Kerr modes with frequency doubling on an infinite chain of linked triangles

The a are boson annihilation operators, with no limit on the numbers n = a†a. H is the sum of h over all shifts of the site numbers by multiples of 3. Enclose the ground-state energy per cell, e₀, for
  (a) h = −2a₁†a₁ − 8a₃†a₃ + a₁†²a₁² + a₂†²a₂² + a₃†²a₃² − (4a₃ + 2a₂†²a₁ + a₃†²a₁ + 3a₃†²a₂ + 2a₄†²a₃ + h.c.)
  (b) h = 2a₁†a₁ + 2a₂†a₂ + 2a₃†a₃ + 3a₁†²a₁² + a₂†²a₂² + 3a₃†²a₃² − (12a₁ + 12a₂ + 12a₃ + 2a₂†²a₁ + a₃†²a₁ + 6a₃†²a₂ + 6a₄†²a₃ + h.c.)
  (c) h = −4a₁†a₁ + a₂†a₂ − 4a₃†a₃ + 3a₁†²a₁² + 2a₂†²a₂² + 2a₃†²a₃² − (2a₁ + 2a₃ + a₂†²a₁ + a₃†²a₁ + 4a₃†²a₂ + 6a₄†²a₃ + h.c.)
  (d) h = 4a₃†a₃ + 3a₁†²a₁² + a₂†²a₂² + 2a₃†²a₃² − (8a₂ + 3a₂†²a₁ + 2a₃†²a₁ + 3a₃†²a₂ + 3a₄†²a₃ + h.c.)

Bounds are rounded outwards (lower ones down, upper ones up). Percentages come from the rounded numbers as printed.

(a) With |A|² = A†A, put each term that changes the n's into a square:
  (1/2)|4a₁ − a₂²|² = 8a₁†a₁ + (1/2)a₂†²a₂² − (2a₂†²a₁ + h.c.)
  (1/6)|6a₁ − a₃²|² = 6a₁†a₁ + (1/6)a₃†²a₃² − (a₃†²a₁ + h.c.)
  (1/2)|6a₂ − a₃²|² = 18a₂†a₂ + (1/2)a₃†²a₃² − (3a₃†²a₂ + h.c.)
  (1/2)|4a₃ − a₄²|² = 8a₃†a₃ + (1/2)a₄†²a₄² − (2a₄†²a₃ + h.c.)
  (4/5)|−5 + a₃|² = 20 + (4/5)a₃†a₃ − (4a₃ + h.c.)
Since a†²a² = n(n − 1), what is left, up to shifts, is −20 and a function of each whole number n:
  (1/2)n₁(n₁ − 1) − 16n₁ ≥ −136, at n₁ = 16
  (1/2)n₂(n₂ − 1) − 18n₂ ≥ −171, at n₂ = 18
  (1/3)n₃(n₃ − 1) − (84/5)n₃ ≥ −3302/15, at n₃ = 26
The squares are nonnegative, so adding all this gives e₀ ≥ −8207/15 ≥ −547.1334.

For an upper bound, take coherent states with α = (4, 4, 5) in every cell, which replace each a and a† by its α. Then ⟨h⟩ = −2·16 − 8·25 + 256 + 256 + 625 − 8·5 − 4·64 − 2·100 − 6·100 − 4·80 = −511.

Hence −547.1334 ≤ e₀ ≤ −511, a gap of 7.1% of the trial energy's depth below the vacuum (at 0).

(b) Take
  (1/3)|6a₁ − a₂²|² = 12a₁†a₁ + (1/3)a₂†²a₂² − (2a₂†²a₁ + h.c.)
  (1/4)|4a₁ − a₃²|² = 4a₁†a₁ + (1/4)a₃†²a₃² − (a₃†²a₁ + h.c.)
  2|3a₂ − a₃²|² = 18a₂†a₂ + 2a₃†²a₃² − (6a₃†²a₂ + h.c.)
  2|3a₃ − a₄²|² = 18a₃†a₃ + 2a₄†²a₄² − (6a₄†²a₃ + h.c.)
  4|−3 + a₁|² = 36 + 4a₁†a₁ − (12a₁ + h.c.)
  3|−4 + a₂|² = 48 + 3a₂†a₂ − (12a₂ + h.c.)
  3|−4 + a₃|² = 48 + 3a₃†a₃ − (12a₃ + h.c.)
What is left, up to shifts, is −132 and
  n₁(n₁ − 1) − 18n₁ ≥ −90, at n₁ = 9
  (2/3)n₂(n₂ − 1) − 19n₂ ≥ −145, at n₂ = 15
  (3/4)n₃(n₃ − 1) − 19n₃ ≥ −130, at n₃ = 13
So e₀ ≥ −497.

For an upper bound, take coherent states with α = (3, 4, 3.5) in every cell. Then ⟨h⟩ = 2·9 + 2·16 + 2·12.25 + 3·81 + 256 + 3·150.0625 − 24·3 − 24·4 − 24·3.5 − 4·48 − 2·36.75 − 12·49 − 12·31.5 = −459.8125.

Hence −497 ≤ e₀ ≤ −459.8125, a gap of 8.1% of the trial energy's depth below the vacuum (at 0).

(c) Take
  (1/2)|2a₁ − a₂²|² = 2a₁†a₁ + (1/2)a₂†²a₂² − (a₂†²a₁ + h.c.)
  (1/6)|6a₁ − a₃²|² = 6a₁†a₁ + (1/6)a₃†²a₃² − (a₃†²a₁ + h.c.)
  |4a₂ − a₃²|² = 16a₂†a₂ + a₃†²a₃² − (4a₃†²a₂ + h.c.)
  2|3a₃ − a₄²|² = 18a₃†a₃ + 2a₄†²a₄² − (6a₄†²a₃ + h.c.)
  (2/3)|−3 + a₁|² = 6 + (2/3)a₁†a₁ − (2a₁ + h.c.)
  (1/2)|−4 + a₃|² = 8 + (1/2)a₃†a₃ − (2a₃ + h.c.)
What is left, up to shifts, is −14 and
  n₁(n₁ − 1) − (38/3)n₁ ≥ −140/3, at n₁ = 7
  (3/2)n₂(n₂ − 1) − 15n₂ ≥ −45, at n₂ = 5
  (5/6)n₃(n₃ − 1) − (45/2)n₃ ≥ −490/3, at n₃ = 14
So e₀ ≥ −269.

For an upper bound, take coherent states with α = (3, 2.5, 3.5) in every cell. Then ⟨h⟩ = −4·9 + 6.25 − 4·12.25 + 3·81 + 2·39.0625 + 2·150.0625 − 4·3 − 4·3.5 − 2·18.75 − 2·36.75 − 8·30.625 − 12·31.5 = −217.5.

Hence −269 ≤ e₀ ≤ −217.5, a gap of 24% of the trial energy's depth below the vacuum (at 0).

(d) Take
  (3/4)|4a₁ − a₂²|² = 12a₁†a₁ + (3/4)a₂†²a₂² − (3a₂†²a₁ + h.c.)
  (1/3)|6a₁ − a₃²|² = 12a₁†a₁ + (1/3)a₃†²a₃² − (2a₃†²a₁ + h.c.)
  (3/2)|2a₂ − a₃²|² = 6a₂†a₂ + (3/2)a₃†²a₃² − (3a₃†²a₂ + h.c.)
  (3/2)|2a₃ − a₄²|² = 6a₃†a₃ + (3/2)a₄†²a₄² − (3a₄†²a₃ + h.c.)
  2|−4 + a₂|² = 32 + 2a₂†a₂ − (8a₂ + h.c.)
What is left, up to shifts, is −32 and
  (3/2)n₁(n₁ − 1) − 24n₁ ≥ −108, at n₁ = 8
  (1/4)n₂(n₂ − 1) − 8n₂ ≥ −68, at n₂ = 16
  (1/6)n₃(n₃ − 1) − 2n₃ ≥ −7, at n₃ = 6
So e₀ ≥ −215.

For an upper bound, take coherent states with α = (2.5, 3.5, 3) in every cell. Then ⟨h⟩ = 4·9 + 3·39.0625 + 150.0625 + 2·81 − 16·3.5 − 6·30.625 − 4·22.5 − 6·31.5 − 6·18.75 = −166.

Hence −215 ≤ e₀ ≤ −166, a gap of 30% of the trial energy's depth below the vacuum (at 0).